# A lower bound from local energies: the out-of-plane π electrons of the molecule C=NOC#CN

The molecule C₃H₄N₂O (SMILES C=NOC#CN, with its heavy atoms numbered from the left). Bond lengths in Å: C1–N2 1.26; C4–C5 1.21. We keep 6 electrons in 5 atom-centred combinations of RHF/6-31G* orbitals, and freeze the other 38. They are 1 = p(C1), 2 = p(N2), 3 = p(O), 4 = p(C4), 5 = p(C5). Only the Coulomb integrals (pp|qq) are kept, and the mean field of the others is included in h. Off-diagonal elements of h that are smaller than 20 millihartree are dropped.

H = Σ h_pq E_pq + ½ Σ (pq|rs) (E_pq E_rs − δ_qr E_ps), where E_pq = a†_p↑ a_q↑ + a†_p↓ a_q↓. It is defined by these rounded integrals, in units of 10 millihartree, with h_pq = h_qp and (pq|rs) = (qp|rs) = (rs|pq). Any others are zero.
h11 = −147, h22 = −196, h33 = −242, h44 = −177, h55 = −144, h12 = −16, h23 = −11, h34 = −15, h35 = 4, h45 = −20
(11|11) = 61, (11|22) = 36, (11|33) = 22, (11|44) = 15, (11|55) = 12, (22|22) = 75, (22|33) = 34, (22|44) = 22, (22|55) = 16, (33|33) = 82, (33|44) = 35, (33|55) = 21, (44|44) = 65, (44|55) = 37, (55|55) = 64

Proved bounds are rounded outwards, and the gaps between them come from the printed numbers. Means, estimates and other approximate numbers below are rounded one at a time, so a list of them can miss its exact total in the last digit, and one that shows as zero may just be small. The bounds and gains that are used to compare choices come from unrounded coefficients, so a proof with rounded ones can differ from them. Choices that are combined are tuned again together, so their gains do not simply add.

The aim is to bound the lowest energy E with three up and three down electrons from below, using only a guess at the sizes of the ground state's amplitudes.

## A trial state

For an upper bound use a Gutzwiller state ψ. Start from the determinant with these molecular orbitals, given as unnormalized combinations of orbitals 1 to 5:
two electrons in each of (−2, 2, 20, 3, −2), (20, 16, 1, 0, 0) and (1, 0, 0, 14, 20)
Expand it in occupations of the original orbitals, and multiply each term by g_p for every doubly occupied p, with g = (0.45, 0.9, 0.7, 0.9, 0.55).
Let z1 be the number of electrons in orbital 1 minus one, m1 its up electrons minus its down electrons, and so on. Summing exactly over the determinants of ψ gives, after rounding,
⟨z⟩ ≈ (−0.05, 0.10, 0.87, −0.02, 0.10)
⟨z²⟩ ≈ (0.29, 0.31, 0.87, 0.36, 0.34)
The off-diagonal elements of h contribute −79.62 to its energy and the rest of H −681.26, both rounded up, so E ≤ −760.88.

## One square for each pair of determinants

Choose any positive number u_I for each determinant I. If H connects I and J by the element t, take the vector v = u_J |I⟩ ± u_I |J⟩, with the sign of t. The nonnegative operator |t| v v†/(u_I u_J) has that same element, and has |t| u_J/u_I and |t| u_I/u_J on its diagonal. Subtracting one of these for every such pair leaves a diagonal operator, with the values
e_I = H_II − Σ_J |H_IJ| u_J/u_I, summed over J ≠ I.
So E is at least the lowest of these local energies, which is Barta's inequality. The off-diagonal elements of H are the h_pq, for an electron that moves between p and q. Measure the local energies from −704, the lowest H_II, and write a determinant by what each orbital holds.

Taking every u = 1 gives Gershgorin's bound.

The lowest local energies are those of these determinants, and of any with the same sum:
|↑↓2↑↓⟩: 0 − 2·20 − 2·16 − 15 − 11 − 4 = −102
|↑↓202⟩: 23 − 2·20 − 2·16 − 2·15 − 11 = −90
|202↑↓⟩: 39 − 2·20 − 2·16 − 2·11 − 15 − 4 = −74
So E ≥ −704 − 102 = −806. The mean local energy, weighted by u², is about −7.48.
That mean is the energy of u itself when the signs are ignored, so no choice of u can give a bound above it.

## Improving the guess

Raising u for a determinant raises its own local energy and lowers its neighbours'. So u should grow where the local energy is lowest. Take u to be a product of factors g^f, like a Jastrow factor, where each f is a simple function of the occupations. These are the families to try:
- each orbital's charge: z1, z2, z3, z4, z5
- Gutzwiller factors: z1², z2², z3², z4², z5²
- spins across the strong hops: m1 m2, m2 m3, m3 m4, m4 m5
- charges across the strong hops: z1 z2, z2 z3, z3 z4, z4 z5
- both ends of a strong hop charged: z1² z2², z2² z3², z3² z4², z4² z5²
- other pairs of charges: z1 z3, z1 z4, z2 z4, z2 z5, z3 z5
- other coupled spins: m3 m5
A family is promising if it accounts for much of the variation in the local energy. So each round shows the share of its variance, weighted by u², that a least-squares fit gains from the family. But the bound depends only on the lowest local energies, so a family helps only if it tells those determinants from their neighbours. The last column is the lowest local energy with that family added, when all the g are tuned to make it highest (computed, not proved). We take the best by that column, for up to four rounds. After each choice we tune the g with a preference for values near 1, round them, and then adjust them in steps of 0.01 to raise the bound. That preference, as well as the rounding, can leave the bound below the value in the table.

## Round 1

| family | share of the variance | lowest local energy |
| --- | --- | --- |
| each orbital's charge | 39% | −85.2 |
| Gutzwiller factors | 27% | −72.9 |
| spins across the strong hops | 15% | −77.7 |
| charges across the strong hops | 35% | −83.5 |
| both ends of a strong hop charged | 14% | −87.1 |
| other pairs of charges | 34% | −102.0 |
| other coupled spins | 0% | −101.7 |

Take Gutzwiller factors. Tuning, rounding and adjusting the g gives
u = 0.77^(z1²) · 0.85^(z2²) · 1.55^(z3²) · 0.82^(z4²) · 1.07^(z5²)

The lowest local energies are those of these determinants, and of any with the same sum, where the ratios are shown rounded:
|↑↓202⟩: 23 − 40·1.1397 − 30·0.7868 − 32·0.6545 − 11·0.5484 ≈ −73.17
|02202⟩: 45 − 32·1.5279 − 40·1.1397 − 30·0.7868 ≈ −73.08
|2↑↓↑↓⟩: 47 − 30·1.271 − 40·0.877 − 22·1.318 − 16·1.104 ≈ −72.87
So E ≥ −704 − 73.17 = −777.17. The mean local energy, weighted by u², is about −9.02.

## Round 2

| family | share of the variance | lowest local energy |
| --- | --- | --- |
| each orbital's charge | 44% | −65.7 |
| spins across the strong hops | 7% | −69.0 |
| charges across the strong hops | 49% | −61.8 |
| both ends of a strong hop charged | 4% | −65.7 |
| other pairs of charges | 20% | −66.9 |
| other coupled spins | 0% | −71.0 |

Take charges across the strong hops. Tuning, rounding and adjusting the g gives
u = 0.4^(z1²) · 0.55^(z2²) · 1.43^(z3²) · 0.54^(z4²) · 0.52^(z5²) · 0.34^(z1 z2) · 1.04^(z2 z3) · 0.87^(z3 z4) · 0.38^(z4 z5)

The lowest local energies are those of these determinants, and of any with the same sum, where the ratios are shown rounded:
|↑↓2↑↓⟩: 0 − 20·0.849 − 20·0.643 − 16·0.673 − 16·0.622 − 15·0.378 − 11·0.385 − 4·0.364 ≈ −61.92
|02202⟩: 45 − 32·1.4860 − 40·1.1774 − 30·0.4117 ≈ −62.00
|20220⟩: 68 − 40·1.5555 − 32·1.6073 − 22·0.5168 − 8·0.6109 ≈ −61.91
So E ≥ −704 − 62 = −766. The mean local energy, weighted by u², is about −43.75.

## Round 3

| family | share of the variance | lowest local energy |
| --- | --- | --- |
| each orbital's charge | 13% | −60.5 |
| spins across the strong hops | 40% | −59.5 |
| both ends of a strong hop charged | 1% | −59.4 |
| other pairs of charges | 13% | −59.5 |
| other coupled spins | 0% | −61.8 |

Take both ends of a strong hop charged. Tuning, rounding and adjusting the g gives
u = 0.24^(z1²) · 0.35^(z2²) · 1.22^(z3²) · 0.4^(z4²) · 0.36^(z5²) · 0.32^(z1 z2) · 1.08^(z2 z3) · 0.88^(z3 z4) · 0.32^(z4 z5) · 2.72^(z1² z2²) · 0.91^(z2² z3²) · 1.04^(z3² z4²) · 1.57^(z4² z5²)

The lowest local energies are those of these determinants, and of any with the same sum, where the ratios are shown rounded:
|↑↓2↑↓⟩: 0 − 20·0.83 − 20·0.65 − 16·0.70 − 16·0.60 − 15·0.33 − 11·0.29 − 4·0.30 ≈ −59.74
|20220⟩: 68 − 40·1.547 − 32·1.662 − 22·0.357 − 8·0.602 ≈ −59.73
|2↑↓20⟩: 68 − 40·1.4154 − 11·2.7989 − 16·1.4583 − 15·0.6217 − 11·0.3701 − 4·0.8163 ≈ −59.40
So E ≥ −704 − 59.74 = −763.74. The mean local energy, weighted by u², is about −47.63.

## Round 4

| family | share of the variance | lowest local energy |
| --- | --- | --- |
| each orbital's charge | 5% | −58.8 |
| spins across the strong hops | 75% | −58.7 |
| other pairs of charges | 5% | −57.9 |
| other coupled spins | 0% | −59.2 |

Take other pairs of charges. Tuning, rounding and adjusting the g gives
u = 0.28^(z1²) · 0.42^(z2²) · 1.49^(z3²) · 0.47^(z4²) · 0.42^(z5²) · 0.42^(z1 z2) · 1.64^(z2 z3) · 1.46^(z3 z4) · 0.44^(z4 z5) · 2.18^(z1² z2²) · 1.03^(z2² z3²) · 1.04^(z3² z4²) · 1.56^(z4² z5²) · 1.51^(z1 z3) · 1.04^(z1 z4) · 1.23^(z2 z4) · 1.22^(z2 z5) · 1.66^(z3 z5)

The lowest local energies are those of these determinants, and of any with the same sum, where the ratios are shown rounded:
|↑2↓↑↓⟩: 35 − 11·3.5476 − 20·0.7056 − 20·0.6942 − 16·0.6667 − 15·0.6851 − 15·0.3854 ≈ −58.74
|↑↓↑↓2⟩: 54 − 15·2.9359 − 20·1.1190 − 4·3.5476 − 16·0.7447 − 16·0.5003 − 11·0.5348 − 11·0.2889 − 15·0.2063 ≈ −58.68
|↑2↓02⟩: 66 − 40·1.4405 − 11·4.2293 − 16·0.6463 − 15·0.4161 − 4·0.9869 ≈ −58.67
So E ≥ −704 − 58.75 = −762.75. The mean local energy, weighted by u², is about −47.60.

## Where the slack is

The bound is about 1.87 below the upper bound. In ψ the squares account for 0.80 of that, and local energies above the lowest for 1.06. Rounding accounts for the remaining 0.01. A perfect u would make all the local energies equal, and give about −761.10 (computed, not proved), which is the lowest energy if every off-diagonal element of H is made negative. The rest of the way to E is the price of ignoring the signs, which can't all be favourable around every loop of moves.

## Result

So −762.75 ≤ E ≤ −760.88 is proved for this Hamiltonian. The window is 1.87 wide (about 19 millihartree). Diagonalizing in floating point gives E ≈ −761.00, which isn't part of the proof.

# The same method for the out-of-plane π electrons of the molecule C=NOC#CN with its C4–C5 bond stretched to 1.35 Å

The molecule C₃H₄N₂O (SMILES C=NOC#CN, with its heavy atoms numbered from the left), with its C4–C5 bond stretched from 1.21 to 1.35 Å. Bond lengths in Å: C1–N2 1.26. We keep 6 electrons in 5 atom-centred combinations of RHF/6-31G* orbitals, and freeze the other 38. They are 1 = p(C1), 2 = p(N2), 3 = p(O), 4 = p(C4), 5 = p(C5). Only the Coulomb integrals (pp|qq) are kept, and the mean field of the others is included in h. Off-diagonal elements of h that are smaller than 20 millihartree are dropped.

H = Σ h_pq E_pq + ½ Σ (pq|rs) (E_pq E_rs − δ_qr E_ps), where E_pq = a†_p↑ a_q↑ + a†_p↓ a_q↓. It is defined by these rounded integrals, in units of 10 millihartree, with h_pq = h_qp and (pq|rs) = (qp|rs) = (rs|pq). Any others are zero.
h11 = −146, h22 = −195, h33 = −240, h44 = −172, h55 = −142, h12 = −16, h23 = −10, h34 = −15, h35 = 3, h45 = −16
(11|11) = 61, (11|22) = 36, (11|33) = 22, (11|44) = 15, (11|55) = 11, (22|22) = 75, (22|33) = 34, (22|44) = 22, (22|55) = 15, (33|33) = 82, (33|44) = 35, (33|55) = 20, (44|44) = 63, (44|55) = 34, (55|55) = 61

The aim is to bound the lowest energy E with three up and three down electrons from below, using only a guess at the sizes of the ground state's amplitudes.

## A trial state

For an upper bound use a Gutzwiller state ψ. Start from the determinant with these molecular orbitals, given as unnormalized combinations of orbitals 1 to 5:
two electrons in each of (−5, 4, 50, 9, −5), (50, 40, 2, −1, 0) and (1, 0, 0, 28, 50)
Expand it in occupations of the original orbitals, and multiply each term by g_p for every doubly occupied p, with g = (0.45, 0.9, 0.7, 0.9, 0.5).
Summing exactly over the determinants of ψ gives, after rounding,
⟨z⟩ ≈ (−0.05, 0.09, 0.86, −0.10, 0.21)
⟨z²⟩ ≈ (0.29, 0.31, 0.86, 0.36, 0.36)
The off-diagonal elements of h contribute −71.775 to its energy and the rest of H −676.369, both rounded up, so E ≤ −748.14.

## One square for each pair of determinants

The off-diagonal elements of H are the h_pq, for an electron that moves between p and q. Measure the local energies from −698, the lowest H_II, and write a determinant by what each orbital holds.

Taking every u = 1 gives Gershgorin's bound.

The lowest local energies are those of these determinants, and of any with the same sum:
|↑↓2↑↓⟩: 0 − 4·16 − 15 − 10 − 3 = −92
|↑↓202⟩: 16 − 4·16 − 2·15 − 10 = −88
|202↑↓⟩: 39 − 4·16 − 2·10 − 15 − 3 = −63
So E ≥ −698 − 92 = −790. The mean local energy, weighted by u², is about −2.80.

## Improving the guess

Take u to be a product of factors g^f, like a Jastrow factor, where each f is a simple function of the occupations. These are the families to try:
- each orbital's charge: z1, z2, z3, z4, z5
- Gutzwiller factors: z1², z2², z3², z4², z5²
- spins across the strong hops: m1 m2, m2 m3, m3 m4, m4 m5
- charges across the strong hops: z1 z2, z2 z3, z3 z4, z4 z5
- both ends of a strong hop charged: z1² z2², z2² z3², z3² z4², z4² z5²
- other pairs of charges: z1 z3, z1 z4, z2 z4, z2 z5, z3 z5
- other coupled spins: m3 m5
The last column is the lowest local energy with that family added, when all the g are tuned to make it highest (computed, not proved).

## Round 1

| family | share of the variance | lowest local energy |
| --- | --- | --- |
| each orbital's charge | 37% | −76.4 |
| Gutzwiller factors | 30% | −67.5 |
| spins across the strong hops | 15% | −71.6 |
| charges across the strong hops | 32% | −74.8 |
| both ends of a strong hop charged | 16% | −79.4 |
| other pairs of charges | 36% | −92.0 |
| other coupled spins | 0% | −91.5 |

Take Gutzwiller factors. Tuning, rounding and adjusting the g gives
u = 0.77^(z1²) · 0.86^(z2²) · 1.56^(z3²) · 0.81^(z4²) · 1.19^(z5²)

The lowest local energies are those of these determinants, and of any with the same sum, where the ratios are shown rounded:
|↑↓2↑↓⟩: 0 − 32·0.964 − 32·0.662 − 15·0.519 − 10·0.551 − 3·0.763 ≈ −67.62
|↑↓202⟩: 16 − 32·1.03745 − 30·0.79139 − 32·0.66220 − 10·0.55128 ≈ −67.64
|↑↓↑2↓⟩: 44 − 15·1.92593 − 20·1.34160 − 16·1.46914 − 32·0.66220 − 6·1.85640 ≈ −67.56
So E ≥ −698 − 67.65 = −765.65. The mean local energy, weighted by u², is about −2.35.

## Round 2

| family | share of the variance | lowest local energy |
| --- | --- | --- |
| each orbital's charge | 43% | −58.4 |
| spins across the strong hops | 7% | −63.6 |
| charges across the strong hops | 45% | −55.4 |
| both ends of a strong hop charged | 3% | −60.6 |
| other pairs of charges | 22% | −58.6 |
| other coupled spins | 0% | −65.8 |

Take charges across the strong hops. Tuning, rounding and adjusting the g gives
u = 0.48^(z1²) · 0.53^(z2²) · 1.3^(z3²) · 0.48^(z4²) · 0.54^(z5²) · 0.38^(z1 z2) · 1.02^(z2 z3) · 0.74^(z3 z4) · 0.37^(z4 z5)

The lowest local energies are those of these determinants, and of any with the same sum, where the ratios are shown rounded:
|↑↓2↑↓⟩: 0 − 16·0.94668 − 16·0.68286 − 16·0.65635 − 16·0.51840 − 15·0.36923 − 10·0.40769 − 3·0.41538 ≈ −55.73
|02202⟩: 38 − 32·1.4644 − 32·1.0563 − 30·0.4302 ≈ −55.57
|02↑2↓⟩: 64 − 32·1.4937 − 15·2.7625 − 16·1.1250 − 10·0.6897 − 3·1.4321 − 3·0.3441 ≈ −55.46
So E ≥ −698 − 55.74 = −753.74. The mean local energy, weighted by u², is about −36.99.

## Round 3

| family | share of the variance | lowest local energy |
| --- | --- | --- |
| each orbital's charge | 16% | −53.3 |
| spins across the strong hops | 33% | −53.6 |
| both ends of a strong hop charged | 2% | −52.9 |
| other pairs of charges | 16% | −52.6 |
| other coupled spins | 0% | −55.4 |

Take other pairs of charges. Tuning, rounding and adjusting the g gives
u = 0.38^(z1²) · 0.53^(z2²) · 1.6^(z3²) · 0.56^(z4²) · 0.58^(z5²) · 0.32^(z1 z2) · 1.41^(z2 z3) · 1.22^(z3 z4) · 0.47^(z4 z5) · 1.32^(z1 z3) · 0.94^(z1 z4) · 1.07^(z2 z4) · 1.19^(z2 z5) · 1.65^(z3 z5)

The lowest local energies are those of these determinants, and of any with the same sum, where the ratios are shown rounded:
|↑↓2↑↓⟩: 0 − 16·0.935 − 16·0.672 − 16·0.589 − 16·0.511 − 15·0.350 − 10·0.331 − 3·0.363 ≈ −52.96
|↑↓202⟩: 16 − 32·1.0699 − 30·0.3879 − 16·0.7028 − 16·0.5636 − 10·0.2724 ≈ −52.86
|↑↓↑2↓⟩: 44 − 15·2.857 − 16·1.036 − 16·0.716 − 16·0.553 − 10·0.686 − 10·0.527 − 3·1.460 − 3·0.217 ≈ −52.90
So E ≥ −698 − 52.97 = −750.97. The mean local energy, weighted by u², is about −39.98.

## Round 4

| family | share of the variance | lowest local energy |
| --- | --- | --- |
| each orbital's charge | 0% | −52.6 |
| spins across the strong hops | 57% | −50.6 |
| both ends of a strong hop charged | 3% | −51.0 |
| other coupled spins | 0% | −52.6 |

Take spins across the strong hops. Tuning, rounding and adjusting the g gives
u = 0.65^(z1²) · 1.05^(z2²) · 1.35^(z3²) · 0.81^(z4²) · 0.77^(z5²) · 0.31^(z1 z2) · 1.56^(z2 z3) · 1.28^(z3 z4) · 0.47^(z4 z5) · 1.4^(z1 z3) · 0.88^(z1 z4) · 1.05^(z2 z4) · 1.25^(z2 z5) · 1.75^(z3 z5) · 0.29^(m1 m2) · 0.97^(m2 m3) · 0.93^(m3 m4) · 0.51^(m4 m5)

The lowest local energies are those of these determinants, and of any with the same sum, where the ratios are shown rounded:
|↑↓202⟩: 16 − 32·1.0807 − 16·0.7453 − 16·0.5469 − 15·0.3485 − 15·0.3279 − 10·0.1964 ≈ −51.37
|↑↓220⟩: 40 − 32·2.02013 − 16·0.67910 − 16·0.60027 − 10·0.25904 − 3·0.63728 − 3·0.59962 ≈ −51.42
|2↑↓20⟩: 75 − 10·3.4660 − 16·1.8055 − 16·1.5615 − 16·1.4957 − 15·0.6908 − 10·0.2241 − 3·0.4460 ≈ −51.40
So E ≥ −698 − 51.42 = −749.42. The mean local energy, weighted by u², is about −49.97.

## Where the slack is

The bound is about 1.28 below the upper bound. In ψ the squares account for 0.33 of that, and local energies above the lowest for 0.95. A perfect u would make all the local energies equal, and give about −748.28 (computed, not proved), which is the lowest energy if every off-diagonal element of H is made negative. The rest of the way to E is the price of ignoring the signs, which can't all be favourable around every loop of moves.

## Result

So −749.42 ≤ E ≤ −748.14 is proved for this Hamiltonian. The window is 1.28 wide (about 13 millihartree). Diagonalizing in floating point gives E ≈ −748.22, which isn't part of the proof.

# The same method for the out-of-plane π electrons of the molecule C=NOC#CN with its C4–C5 bond stretched to 2.10 Å

The molecule C₃H₄N₂O (SMILES C=NOC#CN, with its heavy atoms numbered from the left), with its C4–C5 bond stretched from 1.21 to 2.10 Å. Bond lengths in Å: C1–N2 1.26. We keep 6 electrons in 5 atom-centred combinations of RHF/6-31G* orbitals, and freeze the other 38. They are 1 = p(C1), 2 = p(N2), 3 = p(O), 4 = p(C4), 5 = p(C5). Only the Coulomb integrals (pp|qq) are kept, and the mean field of the others is included in h.

H = Σ h_pq E_pq + ½ Σ (pq|rs) (E_pq E_rs − δ_qr E_ps), where E_pq = a†_p↑ a_q↑ + a†_p↓ a_q↓. It is defined by these rounded integrals, in units of 10 millihartree, with h_pq = h_qp and (pq|rs) = (qp|rs) = (rs|pq). Any others are zero.
h11 = −146, h22 = −195, h33 = −236, h44 = −163, h55 = −116, h12 = −16, h23 = −11, h34 = −14, h35 = 2, h45 = −6
(11|11) = 61, (11|22) = 36, (11|33) = 22, (11|44) = 15, (11|55) = 10, (22|22) = 75, (22|33) = 34, (22|44) = 21, (22|55) = 13, (33|33) = 81, (33|44) = 34, (33|55) = 16, (44|44) = 58, (44|55) = 25, (55|55) = 56

The aim is to bound the lowest energy E with three up and three down electrons from below, using only a guess at the sizes of the ground state's amplitudes.

## A trial state

For an upper bound use a Gutzwiller state ψ. Start from the determinant with these molecular orbitals, given as unnormalized combinations of orbitals 1 to 5:
two electrons in each of (−5, 5, 50, 11, −8), (50, 41, 2, −2, 0) and (1, 0, 3, 19, 50)
Expand it in occupations of the original orbitals, and multiply each term by g_p for every doubly occupied p, with g = (0.45, 0.9, 0.7, 0.8, 0.15).
Summing exactly over the determinants of ψ gives, after rounding,
⟨z⟩ ≈ (−0.06, 0.11, 0.85, 0.04, 0.05)
⟨z²⟩ ≈ (0.30, 0.32, 0.85, 0.18, 0.12)
The off-diagonal elements of h contribute −49.55 to its energy and the rest of H −661.36, both rounded up, so E ≤ −710.91.

## One square for each pair of determinants

The off-diagonal elements of H are the h_pq, for an electron that moves between p and q. Measure the local energies from −679, the lowest H_II, and write a determinant by what each orbital holds.

Taking every u = 1 gives Gershgorin's bound.

The lowest local energies are those of these determinants, and of any with the same sum:
|↑↓2↑↓⟩: 0 − 2·16 − 14 − 2·6 − 11 − 2 = −71
|↑↓202⟩: 29 − 2·16 − 2·14 − 2·6 − 11 = −54
|202↑↓⟩: 41 − 2·16 − 2·11 − 14 − 2·6 − 2 = −41
So E ≥ −679 − 71 = −750. The mean local energy, weighted by u², is about 10.48.

## Improving the guess

Take u to be a product of factors g^f, like a Jastrow factor, where each f is a simple function of the occupations. These are the families to try:
- each orbital's charge: z1, z2, z3, z4, z5
- Gutzwiller factors: z1², z2², z3², z4², z5²
- spins across the strong hops: m1 m2, m2 m3, m3 m4, m4 m5
- charges across the strong hops: z1 z2, z2 z3, z3 z4, z4 z5
- both ends of a strong hop charged: z1² z2², z2² z3², z3² z4², z4² z5²
- other pairs of charges: z1 z3, z1 z4, z2 z4, z2 z5, z3 z5
- other coupled spins: m3 m5
The last column is the lowest local energy with that family added, when all the g are tuned to make it highest (computed, not proved).

## Round 1

| family | share of the variance | lowest local energy |
| --- | --- | --- |
| each orbital's charge | 40% | −57.8 |
| Gutzwiller factors | 34% | −43.7 |
| spins across the strong hops | 12% | −45.9 |
| charges across the strong hops | 25% | −55.6 |
| both ends of a strong hop charged | 19% | −57.7 |
| other pairs of charges | 36% | −71.0 |
| other coupled spins | 0% | −70.8 |

Take Gutzwiller factors. Tuning, rounding and adjusting the g gives
u = 0.76^(z1²) · 0.88^(z2²) · 1.44^(z3²) · 0.82^(z4²) · 0.7^(z5²)

The lowest local energies are those of these determinants, and of any with the same sum, where the ratios are shown rounded:
|↑↓2↑↓⟩: 0 − 32·0.669 − 14·0.569 − 12·0.574 − 11·0.611 − 2·0.486 ≈ −43.96
|↑↓202⟩: 29 − 28·0.8469 − 32·0.6688 − 12·1.7422 − 11·0.6111 ≈ −43.74
|↑↓↑2↓⟩: 39 − 22·1.2672 − 14·1.7561 − 32·0.6688 − 6·0.8537 − 4·1.0080 ≈ −44.02
So E ≥ −679 − 44.02 = −723.02. The mean local energy, weighted by u², is about 0.48.

## Round 2

| family | share of the variance | lowest local energy |
| --- | --- | --- |
| each orbital's charge | 44% | −40.1 |
| spins across the strong hops | 5% | −41.5 |
| charges across the strong hops | 43% | −37.3 |
| both ends of a strong hop charged | 4% | −38.6 |
| other pairs of charges | 20% | −40.0 |
| other coupled spins | 0% | −43.7 |

Take charges across the strong hops. Tuning, rounding and adjusting the g gives
u = 0.47^(z1²) · 0.5^(z2²) · 1.23^(z3²) · 0.54^(z4²) · 0.35^(z5²) · 0.35^(z1 z2) · 1.02^(z2 z3) · 0.79^(z3 z4) · 0.48^(z4 z5)

The lowest local energies are those of these determinants, and of any with the same sum, where the ratios are shown rounded:
|↑↓2↑↓⟩: 0 − 16·0.6849 − 16·0.6583 − 14·0.4390 − 11·0.4065 − 6·0.4984 − 6·0.3111 − 2·0.2846 ≈ −37.53
|02202⟩: 49 − 32·1.460 − 12·2.006 − 28·0.560 ≈ −37.47
|02↑2↓⟩: 56 − 32·1.4894 − 14·2.3233 − 11·0.6802 − 6·0.6481 − 2·0.7227 − 2·0.2564 ≈ −37.52
So E ≥ −679 − 37.54 = −716.54. The mean local energy, weighted by u², is about −22.45.

## Round 3

| family | share of the variance | lowest local energy |
| --- | --- | --- |
| each orbital's charge | 21% | −35.0 |
| spins across the strong hops | 25% | −35.3 |
| both ends of a strong hop charged | 1% | −34.4 |
| other pairs of charges | 21% | −34.5 |
| other coupled spins | 0% | −37.3 |

Take both ends of a strong hop charged. Tuning, rounding and adjusting the g gives
u = 0.28^(z1²) · 0.41^(z2²) · 1.29^(z3²) · 0.49^(z4²) · 0.29^(z5²) · 0.34^(z1 z2) · 1.09^(z2 z3) · 0.82^(z3 z4) · 0.39^(z4 z5) · 2.15^(z1² z2²) · 0.89^(z2² z3²) · 0.84^(z3² z4²) · 1.31^(z4² z5²)

The lowest local energies are those of these determinants, and of any with the same sum, where the ratios are shown rounded:
|↑↓2↑↓⟩: 0 − 16·0.70424 − 16·0.59274 − 14·0.37984 − 11·0.31783 − 6·0.48895 − 6·0.32877 − 2·0.22481 ≈ −34.92
|↑↓↑2↓⟩: 39 − 14·2.633 − 32·0.726 − 11·0.442 − 6·0.592 − 11·0.297 − 2·0.866 − 2·0.196 ≈ −34.90
|20220⟩: 73 − 32·1.6871 − 12·3.0416 − 22·0.5316 − 4·1.4150 ≈ −34.84
So E ≥ −679 − 34.93 = −713.93. The mean local energy, weighted by u², is about −25.87.

## Round 4

| family | share of the variance | lowest local energy |
| --- | --- | --- |
| each orbital's charge | 15% | −33.5 |
| spins across the strong hops | 56% | −33.5 |
| other pairs of charges | 15% | −33.0 |
| other coupled spins | 0% | −34.4 |

Take other pairs of charges. Tuning, rounding and adjusting the g gives
u = 0.29^(z1²) · 0.46^(z2²) · 1.52^(z3²) · 0.54^(z4²) · 0.3^(z5²) · 0.44^(z1 z2) · 1.84^(z2 z3) · 1.46^(z3 z4) · 0.56^(z4 z5) · 2.02^(z1² z2²) · 1.02^(z2² z3²) · 0.91^(z3² z4²) · 1.44^(z4² z5²) · 1.64^(z1 z3) · 1.24^(z1 z4) · 1.52^(z2 z4) · 1.3^(z2 z5) · 1.75^(z3 z5)

The lowest local energies are those of these determinants, and of any with the same sum, where the ratios are shown rounded:
|↑↓2↑↓⟩: 0 − 16·0.70086 − 16·0.55678 − 14·0.35526 − 11·0.30263 − 6·0.45438 − 6·0.31626 − 2·0.19737 ≈ −33.44
|↑↓↑2↓⟩: 39 − 14·2.8148 − 16·0.7507 − 16·0.4996 − 11·0.3672 − 11·0.3388 − 6·0.5556 − 2·0.8902 − 2·0.1310 ≈ −33.55
|22002⟩: 193 − 22·7.3316 − 12·4.5843 − 4·2.5564 ≈ −33.53
So E ≥ −679 − 33.56 = −712.56. The mean local energy, weighted by u², is about −26.41.

## Where the slack is

The bound is about 1.65 below the upper bound. In ψ the squares account for 0.69 of that, and local energies above the lowest for 0.95. Rounding accounts for the remaining 0.01. A perfect u would make all the local energies equal, and give about −711.02 (computed, not proved), which is the lowest energy if every off-diagonal element of H is made negative. The rest of the way to E is the price of ignoring the signs, which can't all be favourable around every loop of moves.

## Result

So −712.56 ≤ E ≤ −710.91 is proved for this Hamiltonian. The window is 1.65 wide (about 17 millihartree). Diagonalizing in floating point gives E ≈ −710.98, which isn't part of the proof.